Replacing the long-range repulsion in a C₁₂H₁₂ non-Kekulé diradical with one square by a short-range lower bound

The molecule is C₁₂H₁₂, with the SMILES [CH2]C([CH2])=CC1=CC=C1C(=C)C=C. Its 12 carbons, numbered in that order, have one π orbital each, and the 12 bonds are 1–2–3, 4–5–…–10, 11–12, 2–4, 5–8 and 9–11. The Hamiltonian is H = −t Σ hᵢⱼ + U Σ nᵢ↑nᵢ↓ + Σ Vᵢⱼ(nᵢ − 1)(nⱼ − 1), where hᵢⱼ = Σσ (c†ᵢσ cⱼσ + h.c.) hops along a bond. Here t = 2.4 eV and U = 8 eV. The geometry is idealized as flat, with bonds of 1.4 Å, regular rings, radial bonds from the rings and 120° angles in the chains; 1–2–4–5, 2–4–5–8, 5–8–9–11 and 8–9–11–12 are trans. The last sum has each pair of atoms once. At r Å apart, Vᵢⱼ is the screened form U/(2√(1 + 0.6117r²)) rounded to 0.01 eV, which at the shortest distances gives 2.70 eV at 1.40 Å, 2.17 eV at 1.98 Å and 1.87 eV at 2.42 Å.

E₀ is the lowest energy of this finite Pariser–Parr–Pople model with 12 π electrons. How much of the repulsion can a short-range model keep, while staying below it as an operator?

Bounds are rounded outwards (lower ones down, upper ones up), and the uniform repulsion W is rounded down. Errors come from the printed numbers.

Up to one-body terms the repulsion is ½Σᵢⱼ Vᵢⱼnᵢnⱼ, with Vᵢᵢ = U. Some of its rows are:
atom 1: 8.00, 2.70, 1.87, 1.87, 1.31, 1.09, 0.89, 0.99, 0.87, 0.92, 0.70, 0.63
atom 2: 2.70, 8.00, 2.70, 2.70, 1.87, 1.53, 1.15, 1.28, 1.04, 1.05, 0.82, 0.70
atom 3: 1.87, 2.70, 8.00, 1.87, 1.66, 1.67, 1.18, 1.17, 0.93, 0.88, 0.76, 0.65
atom 4: 1.87, 2.70, 1.87, 8.00, 2.70, 1.77, 1.42, 1.77, 1.42, 1.44, 1.04, 0.87
atom 5: 1.31, 1.87, 1.66, 2.70, 8.00, 2.70, 2.17, 2.70, 1.77, 1.53, 1.28, 0.99
atom 6: 1.09, 1.53, 1.67, 1.77, 2.70, 8.00, 2.70, 2.17, 1.42, 1.15, 1.15, 0.89

Put xᵢ = nᵢ − 1, so that Σxᵢ = 0; all eigenvalues below are on such neutral vectors. If V − W is positive semidefinite on them, dropping ½x·(V − W)x can only lower the energy. This is Onsager's argument, and it leaves the repulsion W and a one-body potential. The simpler model's ground state, tried in the full H, also gives an upper bound. A uniform on-site W can be as large as V's least eigenvalue, 4.580 eV, whose charge pattern is (0.02, −0.15, 0.04, 0.25, −0.48, 0.27, −0.30, 0.53, −0.42, 0.13, 0.20, −0.08). With W = 4.57 eV, the dropped term's mean in H's numerical ground state is spread over V's eigenvectors as follows.

eigenvalue v | ⟨x²⟩ along it | ½(v − 4.57)⟨x²⟩
4.580 | 0.5222 | 0.003
4.753 | 0.5184 | 0.047
4.868 | 0.4638 | 0.069
5.261 | 0.4304 | 0.149
5.296 | 0.4096 | 0.149
5.794 | 0.3288 | 0.201
6.111 | 0.2205 | 0.170
6.340 | 0.1800 | 0.159
7.003 | 0.1546 | 0.188
9.090 | 0.0900 | 0.203
11.549 | 0.0365 | 0.127

A small semidefinite program then chooses, for each of three ranges, a W that is positive semidefinite on neutral vectors and makes that mean nearly least, and V − W ⪰ 0 is checked exactly after rounding. The longest-ranged W is not shown. The table has each entry where some W isn't 0.

atom or pair | V | W on-site | W up to one bond
1 | 8.00 | 6.13 | 5.74
2 | 8.00 | 4.13 | 5.60
3 | 8.00 | 5.88 | 5.89
4 | 8.00 | 5.19 | 5.68
5 | 8.00 | 4.24 | 5.13
6 | 8.00 | 4.78 | 5.44
7 | 8.00 | 4.82 | 5.70
8 | 8.00 | 4.52 | 5.11
9 | 8.00 | 4.22 | 5.49
10 | 8.00 | 5.52 | 5.94
11 | 8.00 | 4.54 | 5.74
12 | 8.00 | 5.47 | 6.15
1–2 | 2.70 | 0 | 0.56
2–3 | 2.70 | 0 | 0.61
2–4 | 2.70 | 0 | 0.50
4–5 | 2.70 | 0 | 0.47
5–6 | 2.70 | 0 | 0.27
5–8 | 2.70 | 0 | 0.24
6–7 | 2.70 | 0 | 0.54
7–8 | 2.70 | 0 | 0.30
8–9 | 2.70 | 0 | 0.41
9–10 | 2.70 | 0 | 0.54
9–11 | 2.70 | 0 | 0.47
11–12 | 2.70 | 0 | 0.79

Each interacting model's energy is certified by Barta's inequality in Lieb's cone of spin-reflection-positive states, in about 8.0 s. The best determinant found, with Sᶻ = 1, gives −19.321 eV, which is 1.817 eV above the last row's upper bound. Errors are measured from that bound, as shares of this correlation energy.

W | largest eigenvalue of V − W | dropped term's mean in H's state | Σ⟨nᵢ↑nᵢ↓⟩ in the simpler model | E₀ ≥ | E₀ ≤ | lower bound's error
none (Hartree) | 11.55 | 9.132 | degenerate | −33.325 | – | 671%
uniform on-site | 6.98 | 1.465 | 1.86 | −22.726 | −21.002 | 87%
on-site | 6.61 | 1.024 | 1.79 | −22.239 | −21.051 | 61%
up to one bond | 4.87 | 0.487 | 1.74 | −21.649 | −21.113 | 28%
up to two bonds | 3.71 | 0.269 | 1.71 | −21.414 | −21.131 | 15%
all of V | 0.00 | 0.000 | 1.68 | −21.139 | −21.138 | –

Cutting V off in the fluctuations x, while keeping the one-body potential, isn't safe. Taking U alone or U and the bonds' Vᵢⱼ as W leaves least eigenvalues of −3.42 and −3.94 eV in V − W, and gives energies of about −17.378 and −20.887 eV, both above E₀.